Casimir bounds for a Heisenberg magnet on the infinite dice lattice

Site i has spin sᵢ and spin vector Sᵢ (ħ = 1), for which its name also stands. Letters name the sites of a cell, subscripts give the cell's coordinates, and H is the sum of h over all translations. Enclose the ground-state energy per cell, e₀, for
  (a) h = 4a₀₀·b₀₀ + 4a₁₀·b₀₀ + 4a₀₁·b₀₀ + 5a₁₀·c₀₀ + 5a₀₁·c₀₀ + 5a₁₁·c₀₀, with spin 1/2 on site a; 5/2 on sites b and c
  (b) h = a₀₀·b₀₀ + a₁₀·b₀₀ + a₀₁·b₀₀ + a₁₀·c₀₀ + a₀₁·c₀₀ + a₁₁·c₀₀, with spin 1/2 on sites a and c; 1 on site b
  (c) h = 2a₀₀·b₀₀ + 2a₁₀·b₀₀ + 2a₀₁·b₀₀ + a₁₀·c₀₀ + a₀₁·c₀₀ + a₁₁·c₀₀, with spin 2 on sites a and c; 1 on site b

Bounds are rounded outwards (lower ones down, upper ones up). Percentages come from the rounded numbers as printed.

(a) Giving each term its own lowest eigenvalue, e₀ ≥ −189/4. Larger blocks can do better, and the addition of angular momenta solves some of them. Translates of a term count as the same term.

If the spins of two groups of sites add up to p ≥ q, the scalar product of their spin vectors is at least −q(p + 1). Allowing stars (a site with some of its neighbours), write h as the sum of the left sides in
  a₁₁·(c₀₀ + c₁₀ + c₀₁) ≥ −(1/2)·(17/2) = −17/4
  4a₁₁·(c₀₀ + b₁₀ + c₁₀ + b₀₁ + c₀₁ + b₁₁) ≥ −4·(1/2)·16 = −32
The shared terms add up: 1 + 4 = 5 for a₁₁·c₀₀, a₀₁·c₀₀, a₁₀·c₀₀. So e₀ ≥ −145/4 = −36.25. Allowing bipartite blocks (two groups with every bond between them) gains nothing.

For an upper bound, take the state, repeated under the translations (x, y) with y even, with
  b₁₀ + c₁₀ + b₀₁ + c₀₁ (spin 10) and a₁₁ coupled to spin 19/2 up, with scalar product −11/2 and ⟨b₁₀ᶻ⟩ = ⟨c₁₀ᶻ⟩ = ⟨b₀₁ᶻ⟩ = ⟨c₀₁ᶻ⟩ = 209/84, ⟨a₁₁ᶻ⟩ = −19/42
  a₀₀ᶻ = −1/2
In a group of sites at its largest spin p, Sᵢ acts as sᵢ/p times the group's spin, and an inner bond gives sᵢsⱼ. The moments follow from a rule: if spins p and q are coupled to total spin S with Sᶻ = S, the first has the mean z component [S(S+1) + p(p+1) − q(q+1)]/(2S + 2). A bond between separate factors of the state gives ⟨Sᵢᶻ⟩⟨Sⱼᶻ⟩. Two cells give e₀ ≤ [4·(−1/2)·(209/84) + 4·(209/84)·(−1/2) + 4·(−11/8) + 5·(209/84)·(−1/2) + 5·(−11/8) + 5·(209/84)·(−19/42) + 4·(−19/42)·(209/84) + 4·(−11/8) + 4·(209/84)·(−1/2) + 5·(−11/8) + 5·(209/84)·(−1/2) + 5·(209/84)·(−1/2)]/2 = −3355/98 ≤ −34.2346.

Hence −36.25 ≤ e₀ ≤ −34.2346, a gap of 5.9% of the trial energy's depth below the spectrum's mean (at 0).

(b) Term by term, e₀ ≥ −21/4.

Allowing stars, write h as the sum of the left sides in
  a₁₁·(c₀₀ + b₁₀ + c₁₀ + b₀₁ + c₀₁ + b₁₁) ≥ −(1/2)·(11/2) = −11/4
So e₀ ≥ −11/4 = −2.75. Allowing bipartite blocks gains nothing.

For an upper bound, take the state, repeated under the translations (x, y) with x + y even, with
  c₁₀ + b₂₀ + c₂₀ + b₂₁ (spin 3) and a₂₁ coupled to spin 5/2 down, with scalar product −2 and ⟨c₁₀ᶻ⟩ = ⟨c₂₀ᶻ⟩ = −10/21, ⟨b₂₀ᶻ⟩ = ⟨b₂₁ᶻ⟩ = −20/21, ⟨a₂₁ᶻ⟩ = 5/14
  a₀₀ᶻ = 1/2
Two cells give e₀ ≤ [(1/2)·(−20/21) + (−20/21)·(5/14) − 2/3 + (−10/21)·(5/14) − 1/3 + (−10/21)·(1/2) − 2/3 + (−20/21)·(1/2) + (−20/21)·(1/2) + (−10/21)·(1/2) + (−10/21)·(1/2) − 1/3]/2 = −114/49 ≤ −2.3265.

Hence −2.75 ≤ e₀ ≤ −2.3265, a gap of 18% of the trial energy's depth below the spectrum's mean (at 0).

(c) Term by term, e₀ ≥ −36.

Allowing stars, write h as the sum of the left sides in
  a₁₁·(c₀₀ + b₁₀ + c₁₀ + b₀₁ + c₀₁ + b₁₁) ≥ −2·10 = −20
  b₀₀·(a₀₀ + a₁₀ + a₀₁) ≥ −1·7 = −7
Here 1 + 1 = 2 for a₀₁·b₀₀, a₁₀·b₀₀, a₀₀·b₀₀. So e₀ ≥ −27. Allowing bipartite blocks gains nothing.

For an upper bound, take the state, repeated in every cell, with
  a₀₀ᶻ = −2, b₀₀ᶻ = 1, c₀₀ᶻ = 2
This gives ⟨h⟩ = 2·(−2) + 2·(−2) + 2·(−2) + 2·(−2) + 2·(−2) + 2·(−2) = −24.

Hence −27 ≤ e₀ ≤ −24, a gap of 13% of the trial energy's depth below the spectrum's mean (at 0).